A hexagon in the magnetic field B = 3

The vertices are (0, 0), (2, 0), (4, 1), (5, 2), (3, 2) and (0, 1). Bound the lowest eigenvalue λ₁ of the continuum (−i∇ − A)², with curl A = B and hard walls.

Bounds, including that on |A|, are rounded outwards (lower ones down, upper ones up). Percentages come from the printed bounds.

The flux is 3×6/2π = 2.86 quanta. Take A = B(0.2x − 0.8y + 0.3, 0.2x − 0.2y − 0.3).

corner | A/B | squared
(0, 0) | (0.3, −0.3) | 0.18
(2, 0) | (0.7, 0.1) | 0.5
(4, 1) | (0.3, 0.3) | 0.18
(5, 2) | (−0.3, 0.3) | 0.18
(3, 2) | (−0.7, −0.1) | 0.5
(0, 1) | (−0.5, −0.5) | 0.5

So |A| ≤ 0.708B, and by the triangle inequality no √λₙ moves faster than 0.708 per unit of B. If the bound so carried for level n exceeds Ritz value n − 1, Lehmann–Goerisch restores tight lower bounds below n. Each step thus spends at least one level. At B = 0, where Lehmann–Goerisch starts the chain from Liu's bound on a higher level, 5.2950 ≤ λ₁ ≤ 5.2952. Each row carries one bound to the next field, checks it against the Ritz value below it, and encloses λ₁ there.

at the old B | new B | carried bound | Ritz | λ₁
λ₁₃ ≥ 37.86 | 0.18 | (√37.86 − 0.12744)² ≥ 36.30 | λ₁₂ ≤ 36.02 | 5.296 to 5.298
λ₁₂ ≥ 35.85 | 0.56 | (√35.85 − 0.26904)² ≥ 32.70 | λ₁₁ ≤ 32.43 | 5.313 to 5.314
λ₁₁ ≥ 32.27 | 0.92 | (√32.27 − 0.25488)² ≥ 29.43 | λ₁₀ ≤ 29.27 | 5.345 to 5.346
λ₁₀ ≥ 29.14 | 1.08 | (√29.14 − 0.11328)² ≥ 27.92 | λ₉ ≤ 27.78 | 5.364 to 5.365
λ₉ ≥ 27.67 | 1.6 | (√27.67 − 0.36816)² ≥ 23.93 | λ₈ ≤ 23.77 | 5.447 to 5.448
λ₈ ≥ 23.72 | 1.68 | (√23.72 − 0.05664)² ≥ 23.17 | λ₇ ≤ 23.00 | 5.463 to 5.464
λ₇ ≥ 22.91 | 2.16 | (√22.91 − 0.33984)² ≥ 19.77 | λ₆ ≤ 19.70 | 5.571 to 5.572
λ₆ ≥ 19.58 | 2.42 | (√19.58 − 0.18408)² ≥ 17.98 | λ₅ ≤ 17.91 | 5.641 to 5.642
λ₅ ≥ 17.81 | 3 | (√17.81 − 0.41064)² ≥ 14.51 | λ₄ ≤ 13.73 | 5.82501 to 5.82518

After 9 steps with 601 quintic functions (2.0 s), 5.82501 ≤ λ₁ ≤ 5.82518, a width of 0.032% of the magnetic shift, which is about 5.82518 − 5.2950 = 0.53018. Also 7.893 ≤ λ₂ ≤ 7.894 and 10.49 ≤ λ₃ ≤ 10.50. The Landau bound λ₁ ≥ B reaches 52% of λ₁, and the diamagnetic bound, which is the field-free 5.2950, reaches 91%. Uncertified, the field-free state has the position covariance C ≈ [0.384, 0.103; 0.103, 0.105], so its shift B² det C/tr C ≈ 0.547 in the best linear gauge is 1.03 times the true one.